Carrying a lower bound's operators from one geometry to the next: 3 electrons in 3 orbitals of the carbon dioxide anion with its O1–C and C–O3 bonds stretched to 3.00 Å

The carbon dioxide anion (CO₂⁻, SMILES O=[C][O-], with its heavy atoms numbered from the left), with its O1–C and C–O3 bonds stretched from 1.25 to 3.00 Å. We keep 3 electrons in 3 localized ROHF/6-31G* orbitals of the doublet, and freeze the other 20. Filled in the mean field: 1 = σ(O1–C–O3). Half filled: 2 = p(C). Empty: 3 = σ*(O1–C).

Let a_p and b_p remove an up and a down electron from orbital p, and E_pq = a_p†a_q + b_p†b_q. Then H = Σ h_pq E_pq + ½ Σ (pq|rs) (E_pq E_rs − δ_qr E_ps) is defined by these rounded integrals, with h_pq = h_qp and (pq|rs) = (qp|rs) = (rs|pq). Any others are set to zero. That can drop small repulsion integrals, apart from their mean field, which we add to h. With that and the rounding, this H is only a model of the active space. Energies are in millihartree.
h11 = −811, h22 = −942, h33 = −443, h13 = 158, h23 = 31
(11|11) = 380, (11|22) = 401, (11|33) = 278, (22|22) = 557, (22|33) = 233, (33|33) = 656
(12|12) = 21, (13|13) = 95, (23|23) = 9
(11|13) = −62, (11|23) = −13, (22|13) = −100, (22|23) = −29, (33|12) = 19, (33|13) = 144, (33|23) = 25
(12|13) = 6, (12|23) = −8, (13|23) = 19

E₀ is the lowest energy of this finite-basis H for 3 electrons with total spin 1/2. ⟨H⟩ is linear in the moments γ_pq = ⟨E_pq⟩ and Γ(pq|rs) = ⟨E_pq E_rs⟩ − δ_qr γ_ps, the spin-free one- and two-electron reduced density matrices (RDMs). As H is real, we can take the state to be real, with γ_pq = γ_qp and Γ(pq|rs) = Γ(rs|pq) = Γ(qp|sr). Minimizing ⟨H⟩ over all values of the moments that meet a chosen set of necessary conditions is a semidefinite program, and gives a lower bound (the variational 2-RDM method, or bootstrap).

Our operators are the excitations E_pq, the triplet excitations M_pq = √6 b_p†a_q, the singlet pairs S_pq = b_q a_p + b_p a_q, the triplet pairs T_pq = √6 a_q a_p, the hole pairs S† and T†, and c_p = √2 a_p and c†. The square roots only clear fractions. Averaging a state over all directions of its spin leaves γ and Γ unchanged, so we always do so, for trial states too. Then γ and Γ determine the averages of our operators' products. Normal ordering gives
⟨M_pq†M_rs⟩ = 3δ_pr γ_qs − Γ(qp|rs) − 2Γ(qs|rp)
⟨T_pq†T_rs⟩ = Γ(pr|qs) − Γ(ps|qr)
For holes, add 2δ_pq w_rs + 2δ_rs w_pq − δ_ps w_rq − δ_rq w_ps to each Γ(pq|rs), where w = δ − γ.

The N-representability conditions that we impose are:
- Sum rules, two for the number of electrons and one for the total spin: Σ γ_pp = 3, Σ_r Γ(pq|rr) = 2γ_pq and Σ Γ(pq|qp) = 0.
- Box bounds: 0 ≤ γ_pp ≤ 2, 0 ≤ Γ(pp|qq) ≤ 4, and any other γ is within ±1 and Γ within ±2.
- ⟨A†A⟩ ≥ 0 for each single operator A above.
- The square O†O has ⟨O†O⟩ ≥ 0 for every real combination O of the operators in a chosen basis, so that their moment matrix ⟨A†B⟩ is positive semidefinite. It has a block for each type of operator, and the constant 1 counts as type E. Complete blocks give the P (S, T), Q (S†, T†) and G (E, M) conditions.

This H is small enough to diagonalize, so we do that first. To make a trial state, we take the main kets of the exact lowest state, and optimize and round their amplitudes. This trial state, which we don't normalize, gives an upper bound. In its kets, pq creates the singlet pair a_p†b_q† + a_q†b_p†, pp creates a_p†b_p†, and a lone p creates a_p†.
ψ = 50|11 2⟩ + 21|13 2⟩ − 15|33 2⟩ + 14|12 3⟩ − 9|22 1⟩ + 3|33 1⟩
Its energy is U ≈ −1436.637, and its correlation energy, counted from its first ket, is 34. The orbitals hold 1.65, 1.02 and 0.33 electrons. By the gap we mean U minus the lower bound, and by a gain or loss a rise or fall of the lower bound. We also solve with complete blocks beforehand, and use that bound and E₀ to judge our progress and decide when to stop.

We start with an empty basis. The bound is then −3263.

At each step we look for single operators or small groups that would rule out the current minimizer, and shortlist them, mainly by cheap estimates that use ψ. We try each candidate by solving again, and keep the one that raises the bound most per operator. Those that we show or work through are picked afterwards: the winner, and a sample that favours large gains and violations. Choices are made before rounding, and ties or very near ties are broken arbitrarily. Gains, losses and computed bounds follow from the rounded gaps, so a very small gain or loss shows as zero. Moments, matrix entries, weights and other diagnostics are each rounded from unrounded values, so they can disagree in the last digits, or show as zero when small. Numbers are computed in floating point unless they are called proved. Proved bounds are rounded outwards, and the windows between them come from the printed numbers, as do percentages. By the minimizer we mean the optimal moments, taken near their analytic centre if they aren't unique.

The dual solution is a certificate: it writes ⟨H⟩ as the bound plus nonnegative terms, such as weighted squares. A term's slack is its value in ψ, so the slacks add up to the gap and show where the bound, or ψ, falls short. In a tight certificate, an operator's square can therefore have a large weight only if the operator nearly annihilates ψ. A certificate's split into squares isn't unique, so squares that we quote in different places can come from different splits. In tables, O combines the new operators, and perhaps some already in the basis, so that its square has a negative average at the minimizer.

Step 1. The gap is 1826. We try 22 candidates, and show 10.
Terms with most slack, taking at most one from each block: 427(2 + Γ(13|33)) has 803.
The off-diagonal moments that lower the minimizer's energy most, relative to ψ, are Γ(13|33) = −2 (−0.12 in ψ; coefficient 288 in ⟨H⟩, counting every term with this moment), γ13 = −1 (0.28 in ψ; coefficient 316 in ⟨H⟩), Γ(13|22) = 2 (0.28 in ψ; coefficient −200 in ⟨H⟩) and Γ(13|13) = −2 (−0.43 in ψ; coefficient 95 in ⟨H⟩).
add | O | ⟨O†O⟩ | in ψ | gain
E13, E33 | E13 + E33 | −4.0 | 0.58 | 358
M12, M33 | M12 − M33 | −12 | 1.2 | 106
M13, M23 | M13 − M23 | −12 | 0.7 | 114
M13, M33 | M13 − M33 | −12 | 0.4 | 523
M21, M22, M23 | M23 + 0.7 M21 + 0.7 M22 | −25 | 2.8 | 229
M21, M23, M33 | M23 + 0.9 M21 − 0.9 M33 | −34 | 2.7 | 432
M23, M33 | M23 − M33 | −12 | 0.7 | 160
S13, S23, S33 | S13 + S23 + S33 | −24 | 0.3 | 1206
S13, S33 | S13 + S33 | −8.0 | 0.01 | 892
S12†, S23† | S12† − 0.9 S23† | −8.2 | 0.49 | 84
We keep S13 and S33.

Steps 2 to 10, showing only what we keep:
step | gap | add | O | ⟨O†O⟩ | in ψ | gain
2 | 934 | S23 | S13 + S23 | −8.0 | 0.61 | 314
3 | 620 | S11 | S11 + S13 + S23 | −12 | 5.1 | 268
4 | 352 | S12 | S12 − 0.8 S23 + 0.8 S33 | −12 | 0.2 | 161
5 | 190.6 | S22 | S13 − S22 | −8.0 | 0.32 | 130.5
6 | 60.1 | T12, T23 | T23 + 0.7 T12 | −3.3 | 1.5 | 30.8
7 | 29.34 | T13 | T13 − 0.7 T12 | −4.2 | 1.4 | 10.23
8 | 19.11 | S11†, S22† | S22† + 0.7 S11† | −1.0 | 0.14 | 3.56
9 | 15.55 | S13†, S33† | S13† + 0.6 S11† + 0.6 S33† | −1.1 | 0.11 | 9.93
10 | 5.62 | S12† | S12† + 0.9 S13† + 0.3 S33† | −0.38 | 0.028 | 2.11

With 14 operators added, the gap is 3.51. We stop here, and accept this gap against the 1.894 that complete blocks would leave. We try removing each operator in turn, and drop T12, T13 and T23, which add little. The gap is then 3.54.

The sum-of-squares certificate for the conditions that we chose, rounded to rational numbers and verified in exact arithmetic, proves E₀ ≥ −1440.19. These are some of its main squares:
weight | operator | slack
158 | S33 + 0.7 S13 + 0.14 S23 + 0.11 S11 + … | 0.11
16 | S23 − 0.56 S12 − 0.34 S22 + 0.22 S13 + … | 0.59
14 | S13 + 0.31 S22 − 0.3 S11 − 0.22 S12 | 0.25
11 | S11† + 0.82 S13† + 0.58 S33† | 0.60
To see why S23 and S12 go together, note that S23|13 2⟩ = S12|11 2⟩ and S23|12 3⟩ = S12|11 2⟩. In ψ, |13 2⟩, |12 3⟩ and |11 2⟩ have amplitudes 21, 14 and 50, so they cancel in S23 − 0.7 S12. Its square averages to 0.040 in ψ, against 0.41 for S23 alone.
Note that S13|13 2⟩ = S11|11 2⟩ and S13|12 3⟩ = −0.5 S11|11 2⟩. In ψ, |13 2⟩, |12 3⟩ and |11 2⟩ have amplitudes 21, 14 and 50, so they cancel in S13 − 0.28 S11. Its square averages to 0.0026 in ψ, against 0.23 for S13 alone.
Note that S11†|33 2⟩ = S33†|11 2⟩. These kets have amplitudes −15 and 50 in ψ, so they cancel in S11† + 0.3 S33†. Its square averages to 0.0083 in ψ, against 0.26 for S11† alone.

With the trial state, we have proved −1440.19 ≤ E₀ ≤ −1436.63, a window of 3.56, or 10% of ψ's correlation energy. Our earlier diagonalization gave E₀ ≈ −1436.71, so the lower bound is off by 3.48 and the upper by 0.08.

The next geometry: 3 electrons in 3 orbitals of the carbon dioxide anion with its O1–C and C–O3 bonds stretched to 2.45 Å. We number each geometry's orbitals to match the last as well as we can, by their names, integrals and mean-field density, and carry each operator over by those numbers. H now has these integrals:
h11 = −876, h22 = −961, h33 = −534, h13 = 142, h23 = 46
(11|11) = 393, (11|22) = 401, (11|33) = 335, (22|22) = 550, (22|33) = 293, (33|33) = 637
(12|12) = 23, (13|13) = 107, (23|23) = 21
(11|13) = −51, (11|23) = −16, (22|13) = −94, (22|23) = −46, (33|12) = 34, (33|13) = 132, (33|23) = 39
(12|13) = 13, (12|23) = −6, (13|23) = 35

As before, we first diagonalize H, solve with complete blocks, and make a trial state:
ψ = 50|11 2⟩ − 11|33 2⟩ + 10|13 2⟩ − 7|22 1⟩ + 6|12 3⟩ + 4|33 1⟩ + 2|22 3⟩
Its energy is U ≈ −1569.104, and its correlation energy, counted from its first ket, is 28. The orbitals hold 1.84, 1.01 and 0.15 electrons.

With the same 11 operators, the bound is −1574.85 and the gap is 5.75. This is what removing some of them would lose, for the last H and for this one:
operator | loss before | loss now
S11 | 91.7 | 105.9
S12 | 39.6 | 39.4
S13 | 948 | 926
S23 | 349 | 556
S11† | 13.88 | 20.01
S12† | 13.50 | 27.7
S13† | 52.2 | 82.1
S22† | 3.44 | 8.01
S33† | 32.4 | 24.4

Step 1. The gap is 5.75. We try 14 candidates.
Terms with most slack: the square of S12† + 0.54 S22† − 0.37 S11† − 0.22 S13† + … with weight 20 has 2.1; the square of S23 + 0.43 S33 − 0.22 S22 + 0.2 S11 + … with weight 29 has 1.6; the square of T13 with weight 12 has 0.7.
As a check, we then solve for each operator not yet in block S†, with these gains: S23† → 1.44.
The best of these is also the best of our candidates. We keep S23†, which puts a singlet pair into p(C) and σ*(O1–C).

If a square averages to −v at the minimizer, forcing it up to zero should raise the bound by about kv²/2, where k is its stiffness. A new operator often gains more than that, since it allows other squares too. One extra solve gives the stiffness of every square: 1/k = gᵀ(∇²Φ)⁻¹g, where g is the gradient of that average with respect to the independent moments, and Φ = −μ Σ log det is the interior-point solver's barrier, summed over the blocks and scalar inequalities, at the central path's point with μ = gap/200. These estimates can be a poor guide, so we leave them out at steps where box bounds account for much of the gap, and out of a step's table, or its set of worked examples, if that has an estimate far above the gap.

Step 2. The gap is 4.31. We try 11 candidates, and show 9.
Slack in each block or other part of the certificate, leaving out any that rounds to zero: single operators 0.98, S 1.30, S† 2.03.
Terms with most slack: the square of S12† + 0.52 S22† − 0.13 S11† − 0.06 S23† + … with weight 22 has 1.5; the square of T13 with weight 18 has 1.0; the square of S23 − 0.49 S13 − 0.3 S12 − 0.27 S22 + … with weight 19 has 0.9.
(a) The minimizer has Γ(13|32) = 0.067 (0.00 in ψ; coefficient 70 in ⟨H⟩), Γ(13|31) = 0.042 (0.010 in ψ; coefficient 107 in ⟨H⟩), Γ(11|33) = 0.042 (0.065 in ψ), Γ(12|33) = −0.034, Γ(22|33) = 0.14 and Γ(23|32) = −0.03. For O = T13 + 0.5 T23,
⟨O†O⟩ = [Γ(11|33) − Γ(13|31)] + 0.25[Γ(22|33) − Γ(23|32)] + [Γ(12|33) − Γ(13|32)] = 0.000 + 0.043 − 0.101 = −0.058, against 0.058 in ψ.
Adding T13 and T23 would give the enlarged matrix the lowest eigenvalue −0.047, whose eigenvector's square has stiffness 620, which suggests a gain of 0.68. They gain 0.77.
(b) The minimizer has Γ(33|33) = 0.14 (0.10 in ψ) and Γ(23|33) = −0.046 (−0.015 in ψ; coefficient 78 in ⟨H⟩). For A = M33, B = M13 and C = M23,
⟨A†A⟩ = 3γ33 − 3Γ(33|33) = 0.07
⟨A†B⟩ = −3Γ(13|33) = 0.22, ⟨B†B⟩ = 3γ33 − 2Γ(11|33) − Γ(13|31) = 0.36
⟨A†C⟩ = −3Γ(23|33) = 0.14, ⟨B†C⟩ = −2Γ(12|33) − Γ(13|32) = 0.00, ⟨C†C⟩ = 3γ33 − 2Γ(22|33) − Γ(23|32) = 0.23
So O = A − 0.5B − 0.4C has ⟨O†O⟩ = −0.14, against 0.10 in ψ.
Adding M13, M23 and M33 would give eigenvalue −0.10 and stiffness 220, so we expect 1.1. They gain 0.98.
(c) The minimizer has Γ(33|33) = 0.137 (0.10 in ψ), γ11 = 1.82, γ13 = 0.195, γ33 = 0.161 and Γ(13|33) = −0.074. For O = M33 − 0.15 M31,
⟨O†O⟩ = [3γ33 − 3Γ(33|33)] + 0.0225[3γ11 − 2Γ(11|33) − Γ(13|31)] − 0.3[3γ13 − 3Γ(13|33)] = 0.072 + 0.120 − 0.242 = −0.050, against 0.068 in ψ.
Adding M31 and M33 would give eigenvalue −0.050 and stiffness 730, so we expect 0.91. They gain 0.64.
Gains from other candidates: M12, M13 and M33 → 0.74; M13 and M33 → 0.64; T12 and T13 → 0.28; T12, T13 and T23 → 0.83; T12†, T13† and T23† → 0.69; T13† and T23† → 0.63.
We keep T13 and T23. The new certificate has T23 in the square of T13 + 0.32 T23, with weight 24, and its cross terms with T23 supply 16 of the coefficient 68 of Γ(12|33) in ⟨H⟩.

Step 3. The gap is 3.54. We try 3 candidates.
Off the diagonal, the energy is lowered most by Γ(13|13) = −0.419 (−0.387 in ψ; coefficient 107 in ⟨H⟩), Γ(13|33) = −0.066 (−0.054 in ψ; coefficient 264 in ⟨H⟩) and Γ(11|23) = 0.10 (0.02 in ψ; coefficient −32 in ⟨H⟩).
add | lowest eigenvector of the enlarged matrix | eigenvalue −v | eigenvector's square in ψ | k | kv²/2 | gain
M13, M22, M31, M32 | M13 − 0.2 M31 + 0.1 M22 − 0.1 M32 | −0.020 | 0.021 | 4600 | 0.92 | 0.60
T12 | T13 + 0.3 T23 − 0.04 T12 | −0.0042 | 0.050 | 4100 | 0.04 | 0.06
T12†, T13†, T23† | T13† + 0.2 T23† − 0.2 T12† | −0.0039 | 0.050 | 2300 | 0.02 | 0.05
We keep M13, M22, M31 and M32. Note that M13|33 2⟩ = −M31|11 2⟩. These kets have amplitudes −11 and 50 in ψ, so they cancel in M13 − 0.22 M31. Its square averages to 0.063 in ψ, against 0.31 for M13 alone. The new certificate has M31 in the square of M13 − 0.21 M31 + 0.12 M22 − 0.11 M32, with weight 34, and its cross terms with M31 supply 43 of the coefficient 107 of Γ(13|13) in ⟨H⟩.

With 7 operators added, the gap is 2.941. We stop here, and accept this gap against the 1.331 that complete blocks would leave. We try removing each operator in turn, and drop T13 and T23, which add little. The gap is then 2.974.

The sum-of-squares certificate for the conditions that we chose, rounded to rational numbers and verified in exact arithmetic, proves E₀ ≥ −1572.079. These are some of its main squares:
weight | operator | slack
118 | S33 + 0.86 S13 + 0.27 S23 + 0.11 S11 + … | 0.05
41 | S13† + 0.28 S11† + 0.23 S33† + 0.18 S23† + … | 0.14
34 | M13 − 0.22 M31 − 0.11 M32 + 0.11 M22 | 0.82
12 | S23 − 0.93 S22 − 0.08 S12 + 0.03 S11 | 0.22
Note that S13†|13 2⟩ = −S33†|11 2⟩ and S13†|12 3⟩ = 0.5 S33†|11 2⟩. In ψ, |13 2⟩, |12 3⟩ and |11 2⟩ have amplitudes 10, 6 and 50, so they cancel in S13† + 0.14 S33†. Its square averages to 0.023 in ψ, against 0.088 for S13† alone.

With the trial state, we have proved −1572.079 ≤ E₀ ≤ −1569.104, a window of 2.975, or 11% of ψ's correlation energy. Our earlier diagonalization gave E₀ ≈ −1569.144, so the lower bound is off by 2.935 and the upper by 0.040.

The next geometry: 3 electrons in 3 orbitals of the carbon dioxide anion with its O1–C and C–O3 bonds stretched to 2.05 Å. H now has these integrals:
h11 = −993, h22 = −981, h33 = −618, h13 = 121, h23 = 56
(11|11) = 423, (11|22) = 406, (11|33) = 395, (22|22) = 527, (22|33) = 359, (33|33) = 620
(12|12) = 30, (13|13) = 114, (23|23) = 40
(11|13) = −39, (11|23) = −16, (22|13) = −81, (22|23) = −54, (33|12) = 53, (33|13) = 105, (33|23) = 47
(12|13) = 23, (12|23) = 2, (13|23) = 54

As before, we first diagonalize H, solve with complete blocks, and make a trial state:
ψ = 200|11 2⟩ − 32|33 2⟩ + 17|33 1⟩ − 16|22 1⟩ + 10|13 2⟩ + 9|22 3⟩ − 5|23 1⟩
Its energy is U ≈ −1785.629, and its correlation energy, counted from its first ket, is 24. The orbitals hold 1.93, 1.00 and 0.07 electrons.

With the same 16 operators, the bound is −1788.84 and the gap is 3.21. This is what removing some of them would lose, for the last H and for this one:
operator | loss before | loss now
M13 | 1.34 | 0.26
M32 | 1.33 | 0.26
S11 | 26.07 | 12.07
S12 | 3.45 | 5.35
S33 | 562 | 430
S12† | 2.61 | 7.68
S13† | 54.9 | 62.1
S33† | 18.63 | 10.11

Step 1. The gap is 3.21. We try 9 candidates, and show 7.
Slack by part: single operators 1.54, M 0.36, S 0.42, S† 0.89.
Terms with most slack: the square of T13 with weight 38 has 0.9; the square of M33 with weight 22 has 0.7.
(a) The minimizer has γ33 = 0.079 (0.073 in ψ) and Γ(13|31) = 0.012 (0.000 in ψ; coefficient 114 in ⟨H⟩). For A = T13† and B = T23†,
⟨A†A⟩ = 6 − 3γ11 − 3γ33 + Γ(11|33) − Γ(13|31) = 0.013
⟨A†B⟩ = −3γ12 + Γ(12|33) − Γ(13|32) = −0.29, ⟨B†B⟩ = 6 − 3γ22 − 3γ33 + Γ(22|33) − Γ(23|32) = 2.84
So O = A + 0.1B has ⟨O†O⟩ = −0.017, against 0.010 in ψ.
Adding T13† and T23† would give eigenvalue −0.016 and stiffness 1200, so we expect 0.15. They gain 0.23.
(b) The minimizer has Γ(33|33) = 0.079 (0.063 in ψ), Γ(13|33) = −0.030 (−0.019 in ψ; coefficient 210 in ⟨H⟩), γ33 = 0.079, Γ(11|33) = 0.01 and Γ(13|31) = 0.01. For O = M33 − 0.4 M13,
⟨O†O⟩ = [3γ33 − 3Γ(33|33)] + 0.16[3γ33 − 2Γ(11|33) − Γ(13|31)] + 2.4Γ(13|33) = 0.000 + 0.033 − 0.072 = −0.039, against 0.013 in ψ.
Adding M33 would give eigenvalue −0.043 and stiffness 860, so we expect 0.80. It gains 1.07.
Gains from other candidates: M11 → 0.33; M12 → 0.19; M21 → 0.84; T12 and T13 → 0.12; T13 and T23 → 0.42.
We keep M33, which flips the spin in σ*(O1–C). The new certificate has M33 in the square of M33 − 0.15 M13 − 0.04 M31 + …, with weight 47, and its cross terms with M33 supply 53 of the coefficient 210 of Γ(13|33) in ⟨H⟩.

Step 2. The gap is 2.142. We try 10 candidates, and show 8.
add | eigenvector | −v | in ψ | k | kv²/2 | gain
M11 | 0.8 M13 + 0.5 M11 − 0.09 M31 − 0.08 M32 + … | −0.010 | 0.016 | 5800 | 0.29 | 0.290
M12 | 0.9 M13 + 0.3 M12 − 0.3 M33 − 0.1 M31 + … | −0.0017 | 0.021 | 6000 | 0.009 | 0.021
M12, M21, M23 | 0.9 M13 + 0.3 M23 + 0.2 M12 − 0.2 M31 + … | −0.037 | 0.025 | 2700 | 1.8 | 0.959
M21 | M13 − 0.1 M31 − 0.09 M32 − 0.09 M21 + … | −0.019 | 0.019 | 9700 | 1.8 | 0.698
M21, M23 | 0.9 M13 + 0.3 M23 − 0.2 M31 − 0.09 M32 + … | −0.030 | 0.021 | 3800 | 1.7 | 0.950
T12, T13, T23 | T13 + 0.09 T23 + 0.007 T12 | −0.0010 | 0.016 | 16000 | 0.008 | 0.017
T13, T23 | T13 + 0.09 T23 | −0.00084 | 0.016 | 17000 | 0.006 | 0.016
T13†, T23† | T13† + 0.1 T23† | −0.00094 | 0.010 | 3100 | 0.001 | 0.020
We keep M21, which moves an electron from σ(O1–C–O3) to p(C) and flips its spin.

With 2 operators added, the gap is 1.444. We stop here, and accept this gap against the 0.813 that complete blocks would leave. We try removing each operator in turn, but drop none.

The sum-of-squares certificate for the conditions that we chose, rounded to rational numbers and verified in exact arithmetic, proves E₀ ≥ −1787.074. These are some of its main squares:
weight | operator | slack
135 | S33 + 0.72 S13 + 0.29 S23 + 0.14 S12 + … | 0.03
62 | S13† + 0.27 S22† + 0.21 S11† + 0.15 S12† + … | 0.07
46 | M13 + 0.2 M33 − 0.16 M31 − 0.11 M32 + … | 0.43
26 | S13 − 0.79 S22 + 0.64 S23 − 0.04 S11 + … | 0.11
Since S13 takes an electron from the nearly empty σ*(O1–C), it nearly annihilates ψ, and its square averages to only 0.022 there.

With the trial state, we have proved −1787.074 ≤ E₀ ≤ −1785.629, a window of 1.445, or 6.0% of ψ's correlation energy. Our earlier diagonalization gave E₀ ≈ −1785.701, so the lower bound is off by 1.373 and the upper by 0.072.

The next geometry: 3 electrons in 3 orbitals of the carbon dioxide anion with its O1–C and C–O3 bonds stretched to 1.70 Å. The orbitals are now 1 = σ(O1–C–O3), 2 = σ*(O1–C–O3), 3 = σ*(O1–C). H now has these integrals:
h11 = −1224, h22 = −983, h33 = −686, h13 = 78, h23 = 41
(11|11) = 481, (11|22) = 418, (11|33) = 470, (22|22) = 494, (22|33) = 425, (33|33) = 614
(12|12) = 47, (13|13) = 109, (23|23) = 55
(11|13) = −18, (11|23) = −3, (22|13) = −51, (22|23) = −33, (33|12) = 67, (33|13) = 52, (33|23) = 40
(12|13) = 36, (12|23) = 19, (13|23) = 62

As before, we first diagonalize H, solve with complete blocks, and make a trial state:
ψ = 100|11 2⟩ − 9|33 2⟩ + 6|33 1⟩ + 4|22 3⟩ − 3|12 3⟩
Its energy is U ≈ −2177.508, and its correlation energy, counted from its first ket, is 16.5. The orbitals hold 1.98, 1.00 and 0.03 electrons, each rounded separately.

With the same 18 operators, the bound is −2179.456 and the gap is 1.948. This is what removing some of them would lose, for the last H and for this one:
operator | loss before | loss now
M21 | 0.698 | 1.39
M32 | 0.708 | 1.26
S13 | 146.5 | 21.24
S22 | 16.46 | 8.83
S23 | 113.5 | 98.6
S33 | 238.0 | 117.1
S11† | 18.53 | 22.41
S13† | 28.16 | 33.8
S23† | 1.68 | 1.58
S33† | 2.91 | 1.42

Step 1. The gap is 1.948. We try 10 candidates, and show 7.
Terms with most slack: the square of M13 − 0.52 M33 − 0.08 M31 − 0.07 M32 + … with weight 103 has 0.46; the square of S13† + 0.57 S22† + 0.27 S12† + 0.22 S11† + … with weight 63 has 0.43; the square of S33 − 0.73 S13 + 0.18 S22 + 0.17 S12 + … with weight 74 has 0.43.
(a) The minimizer has Γ(11|12) = 0.030 (0.000 in ψ; coefficient 0 in ⟨H⟩). For A = M11 and B = M12,
⟨A†A⟩ = 3γ11 − 3Γ(11|11) = 0.004
⟨A†B⟩ = 3γ12 − 3Γ(11|12) = −0.043, ⟨B†B⟩ = 3γ22 − 2Γ(11|22) − Γ(12|21) = 0.04
So O = A + 0.6B has ⟨O†O⟩ = −0.033, against 0.0003 in ψ.
Adding M11 and M12 would give eigenvalue −0.028 and stiffness 1200, so we expect 0.47. They gain 0.897, and separately they gain 0.136 and 0.247.
(b) The minimizer has γ23 = 0.022 (0.005 in ψ; coefficient 82 in ⟨H⟩) and γ33 = 0.030 (0.026 in ψ). For A = T13†, B = T12† and C = T23†,
⟨A†A⟩ = 6 − 3γ11 − 3γ33 + Γ(11|33) − Γ(13|31) = 0
⟨A†B⟩ = −3γ23 + Γ(11|23) − Γ(12|31) = −0.016, ⟨B†B⟩ = 6 − 3γ11 − 3γ22 + Γ(11|22) − Γ(12|21) = 0.04
⟨A†C⟩ = −3γ12 + Γ(12|33) − Γ(13|32) = −0.08, ⟨B†C⟩ = 3γ13 + Γ(12|23) − Γ(13|22) = −0.03, ⟨C†C⟩ = 6 − 3γ22 − 3γ33 + Γ(22|33) − Γ(23|32) = 2.96
So O = A + 0.3B + 0.03C has ⟨O†O⟩ = −0.0087, against 0.0037 in ψ.
Adding T12†, T13† and T23† would give eigenvalue −0.0073 and stiffness 9400, so we expect 0.25. They gain 0.253.
Gains from other candidates: M11 → 0.136; M11, M12 and M23 → 1.714; M23 → 1.275; T13 and T23 → 0.305; T12† and T13† → 0.178.
We keep M23, which moves an electron from σ*(O1–C) to σ*(O1–C–O3) and flips its spin. Since M23 takes an electron from the nearly empty σ*(O1–C), it nearly annihilates ψ, and its square averages to only 0.048 there. The new certificate has M23 in the square of M33 + 0.75 M13 + 0.59 M23 − 0.1 M31 + …, with weight 54, and its cross terms with M23 supply 20 of the coefficient 124 of Γ(13|23) in ⟨H⟩.

With 1 operator added, the gap is 0.673. We stop here, and accept this gap against the 0.216 that complete blocks would leave. We try removing each operator in turn, but drop none.

The sum-of-squares certificate for the conditions that we chose, rounded to rational numbers and verified in exact arithmetic, proves E₀ ≥ −2178.182. These are some of its main squares:
weight | operator | slack
121 | S33 + 0.84 S13 + 0.68 S23 + 0.14 S12 + … | 0.03
89 | M13 + 0.4 M33 + 0.27 M23 − 0.11 M31 + … | 0.14
40 | M33 + 0.55 M23 − 0.03 M31 + … | 0.03
34 | S12† − 0.62 S11† − 0.5 S22† + … | 0.07

With the trial state, we have proved −2178.182 ≤ E₀ ≤ −2177.508, a window of 0.674, or 4.1% of ψ's correlation energy. Our earlier diagonalization gave E₀ ≈ −2177.722, so the lower bound is off by 0.460 and the upper by 0.214.

Here is a summary, with the gap that each H has if we give it the final basis, or complete blocks:
O1–C in Å | gap at first | added | dropped | kept | gap then | with the final basis | with complete blocks
3 | 1826 | 14 | 3 | 11 | 3.54 | 1.933 | 1.894
2.45 | 5.75 | 7 | 2 | 16 | 2.974 | 1.844 | 1.331
2.05 | 3.21 | 2 | 0 | 18 | 1.444 | 1.192 | 0.813
1.7 | 1.948 | 1 | 0 | 19 | 0.673 | 0.673 | 0.216